Boundary terms in a cluster bound for the periodic Anderson model on a chain with triangles and two sites per cell at n = 2

Spin-½ electrons move on an infinite one-dimensional lattice with sites A and B in each cell. Each site i also has a second orbital, labelled i′. Each cell's bonds, with the far end's cell offset in brackets, are of three types:
  α: A–B
  β: A–B(1), B–A(1)
  γ: B–B(1)
Coordination numbers are 3 for A, and 5 for B.

  H = −Σ_bonds t T_ij + Σ_sites [U₂ d_i′ + ε′ n_i′ − v T_ii′],

with T_ij = Σ_σ (c†_iσ c_jσ + h.c.), n_i = n_i↑ + n_i↓ and d_i = n_i↑ n_i↓. Here t = 1, U₂ = 6, ε′ = −1.5 and v = 1. There are n = 2 electrons per site, or 4 per cell, and e is the ground-state energy per site.

Take the cluster A0 B0 B1, with sites numbered 1 to 3 in that order. Sites are named by position, so B1 is site B of cell 1. Which equalities between the means of equivalent operators raise its lower bound on e most, starting from equal weights?

Bounds are rounded outwards (lower ones down, upper ones up). Gaps and percentages come from the printed numbers.

Averaging a ground state over the lattice's symmetries keeps its energy and gives equivalent terms equal means. So if a cluster operator h has the same total coefficient, for each type of term, as one cell of H − μ Σ (n_i + n_i′), then 2e − 4μ = ⟨h⟩, which is at least the lowest level λ of h over all sectors of particle number and Sᶻ. Each bound has its own best μ, and a cluster's means refer to a mixture of the lowest states of h with the right density. The cluster has the bonds α 12, β 13, γ 23. Equal weights give
  h = −(T_11′ + T_12 + T_23) − 0.5(T_22′ + T_33′) − 2 T_13 + 6 d_1′ + 3(d_2′ + d_3′) − 1.5 n_1′ − 0.75(n_2′ + n_3′) − μ[(n_1 + n_1′) + 0.5(n_2 + n_2′ + n_3 + n_3′)],
and e ≥ −4.2491 at μ ≈ 0.77. The largest sector has 400 states. Some of the means that should agree are (uncertified)
  d_2′ 0.077, d_3′ 0.013;
  T_22′ 1.346, T_33′ 0.451;
  n_2 1.154, n_3 0.847.

Upper bounds come from trial states. Uncorrelated sites, filled at random so as to minimize just the on-site terms, have energy about −2.6194. A Hartree–Fock state (local spins up to 0.46 per orbital, hardly any net spin) gives e ≤ −3.4083. Matrix-product states of bond dimension 16, 40 and 100 give e ≤ −3.3457, −3.4182 and −3.4486. A gap is the distance from a lower bound to −3.4486, relative to the energy −2.6194 + 3.4486 = 0.8292 gained over the uncorrelated sites.

If operators F and G are equivalent in the lattice, a multiple of F − G may be added to h, and the best one forces ⟨F⟩ = ⟨G⟩. We write S_i for the spin at i, X_ij = Σ_σ (c†_iσ c_jσ + h.c.) n_i,−σ, Y_ij = Σ_σ (c†_iσ c_jσ + h.c.)(n_i,−σ − n_j,−σ)² and S_ij = ½ c†_i σ c_j + h.c. (σ being the Pauli matrices). For the five types of operator whose means disagree most, among simple ones on up to three orbitals, imposing just the most violated relation gives
  Y_22′ − Y_33′, with mean 0.964: e ≥ −4.1596;
  T_22′ − T_33′, with mean 0.895: e ≥ −4.1823;
  n_3′ T_22′ − n_2′ T_33′, with mean 0.885: e ≥ −4.1890;
  n_3 T_22′ − n_2 T_33′, with mean 0.697: e ≥ −4.2088;
  X_22′ − X_33′, with mean 0.578: e ≥ −4.1935.
Each step below makes such trials and keeps the best, reoptimizing all coefficients. An arrow is a translation, and ~ another symmetry.
step | F | G | their sites | ⟨F⟩, ⟨G⟩ before | both after | lower bound | its rise as a share of the starting gap
1 | Y_22′ | Y_33′ | B0 → B1 | 1.227, 0.263 | 0.394 | −4.1596 | 11%
2 | n_2 n_2′ n_3′ | n_2′ n_3 n_3′ | B0 B1 ~ B0 B1 | 0.985, 0.721 | 0.796 | −4.1452 | 1.8%
3 | S_3·S_3′ | S_2·S_2′ | B1 → B0 | −0.133, −0.339 | −0.132 | −4.1316 | 1.7%
4 | n_3′ T_22′ | n_2′ T_33′ | B1 B0 ~ B0 B1 | 0.671, 0.609 | 0.603 | −4.1311 | 0.1%
5 | S_2·S_3′ | S_2′·S_3 | B0 B1 ~ B0 B1 | 0.073, 0.012 | 0.021 | −4.1290 | 0.3%
6 | X_32′ | X_23′ | B1 B0 ~ B0 B1 | −0.040, −0.113 | −0.054 | −4.1276 | 0.2%
7 | T_23′ | T_2′3 | B0 B1 ~ B0 B1 | −0.087, −0.152 | −0.141 | −4.1267 | 0.1%
8 | S_2′·S_23′ | S_3′·S_2′3 | B0 B1 ~ B1 B0 | 0.186, 0.150 | 0.160 | −4.1261 | 0.1%
9 | n_3 S_2′·S_3′ | n_2 S_2′·S_3′ | B1 B0 ~ B0 B1 | −0.275, −0.316 | −0.240 | −4.1256 | 0.1%
10 | d_2 T_2′3 | d_3 T_23′ | B0 B1 ~ B1 B0 | −0.092, −0.106 | −0.104 | −4.1251 | 0.1%
11 | d_2 S_2′·S_3′ | d_3 S_2′·S_3′ | B0 B1 ~ B1 B0 | −0.037, −0.048 | −0.035 | −4.1246 | 0.1%
12 | X_32 | X_23 | B1 B0 ~ B0 B1 | 0.407, 0.396 | 0.406 | −4.1246 | 0%

Steps 1, 2, 3, 4, 5, 6, 7, 8, 9, 10, 11 and 12 bring in operators that h did not contain. Rounded to three decimals, the final certificate, at μ = 1.427, adds to h
  0.146(Y_22′ − Y_33′) + 0.243(n_2 n_2′ n_3′ − n_2′ n_3 n_3′) + 0.27(S_3·S_3′ − S_2·S_2′) + 0.071(n_3′ T_22′ − n_2′ T_33′) + 0.218(S_2·S_3′ − S_2′·S_3) + 0.129(X_32′ − X_23′) + 0.047(T_23′ − T_2′3) + 0.072(S_2′·S_23′ − S_3′·S_2′3) + 0.063(n_3 S_2′·S_3′ − n_2 S_2′·S_3′) + 0.133(d_2 T_2′3 − d_3 T_23′) + 0.157(d_2 S_2′·S_3′ − d_3 S_2′·S_3′) + 0.033(X_32 − X_23).
With 0, 1, 2, … electrons the lowest levels are about 0.00, −4.20, −8.30, −10.80, −12.43, −13.957, −13.958, −13.957, −13.53, −12.26, −10.55, −8.75, −5.42. The proved minimum gives e ≥ [−13.9576 + 1.427 × 4]/2 = −4.1248. A separate certificate, not shown, has less rounded coefficients, and its own minimum over all particle numbers gives −4.1246.

Optimizing the weights of H's terms imposes 4 relations and gives −4.1356. Whole families (on any orbitals, primed or not), with P_ij = c†_i↑ c†_i↓ c_j↓ c_j↑ + h.c. and R_kij = c†_k↑ c†_k↓ (c_i↓ c_j↑ + c_j↓ c_i↑) + h.c., add to that:
family | more relations | lower bound | share of that gap closed
+ n_k S_i·S_j | 6 | −4.1266 | 1.3%
+ S_i·S_j | 2 | −4.1273 | 1.2%
+ X_ij | 6 | −4.1297 | 0.9%
+ d_k S_i·S_j | 6 | −4.1299 | 0.8%
+ n_i d_j | 6 | −4.1309 | 0.7%
+ d_i | 1 | −4.1314 | 0.6%
+ d_k T_ij | 6 | −4.1314 | 0.6%
+ S_k·S_ij | 6 | −4.1319 | 0.5%
+ Y_ij | 2 | −4.1321 | 0.5%
+ n_k T_ij | 6 | −4.1330 | 0.4%
+ R_kij | 6 | −4.1333 | 0.3%
+ d_i d_j | 2 | −4.1340 | 0.2%
+ P_ij | 2 | −4.1346 | 0.1%
+ T_ij | 1 | −4.1346 | 0.1%
+ n_i n_j | 2 | −4.1350 | 0.1%
+ n_k n_i n_j | 2 | −4.1352 | 0.1%
+ the families on up to two orbitals together | 24 | −4.1242 | 1.7%
+ the families on up to three orbitals together | 62 | −4.1210 | 2.1%
The first eight families' largest mismatches at the optimized weights are n_2 S_3·S_3′ −0.070 against n_3 S_2·S_2′ −0.232; S_3·S_3′ −0.104 against S_2·S_2′ −0.242; X_3′2 0.084 against X_2′3 −0.020; d_2 S_3·S_3′ 0.002 against d_3 S_2·S_2′ −0.050; n_2′ d_3 0.177 against n_3′ d_2 0.120; d_3 0.184 against d_2 0.127; d_3 T_22′ 0.122 against d_2 T_33′ 0.059; S_2′·S_23 0.112 against S_3′·S_23 −0.014.
The last row took 6 s from a warm start, and the twelve chosen relations reach 97% of its gain over their starting point.

The gap 0.6724 of the best bound splits among the terms of H by the difference of their uncertified means:
term | coefficient per site | mean in the bound | in the best trial state | part of the gap
d_i′ on A | 3 | 0.0462 | 0.0375 | −0.026
n_i′ on A | −0.75 | 0.9885 | 0.9249 | 0.048
T_ii′ on A | −0.5 | 0.8199 | 1.0373 | −0.109
d_i′ on B | 3 | 0.0306 | 0.0312 | 0.002
n_i′ on B | −0.75 | 0.9791 | 0.9374 | 0.031
T_ii′ on B | −0.5 | 0.6723 | 0.8948 | −0.111
T_ij on α bonds | −0.5 | 0.5776 | 0.6131 | −0.018
T_ij on β bonds | −1 | 1.4027 | 0.7143 | 0.688
T_ij on γ bonds | −0.5 | 0.8759 | 0.5423 | 0.167

Result: −4.1210 ≤ e ≤ −3.4486, a gap of 81%. The lower bound comes from adding the families on up to three orbitals together, by a separate certificate that is not shown. The best mean-field energy found, −3.4083, is too high by 0.0403 to 0.7127.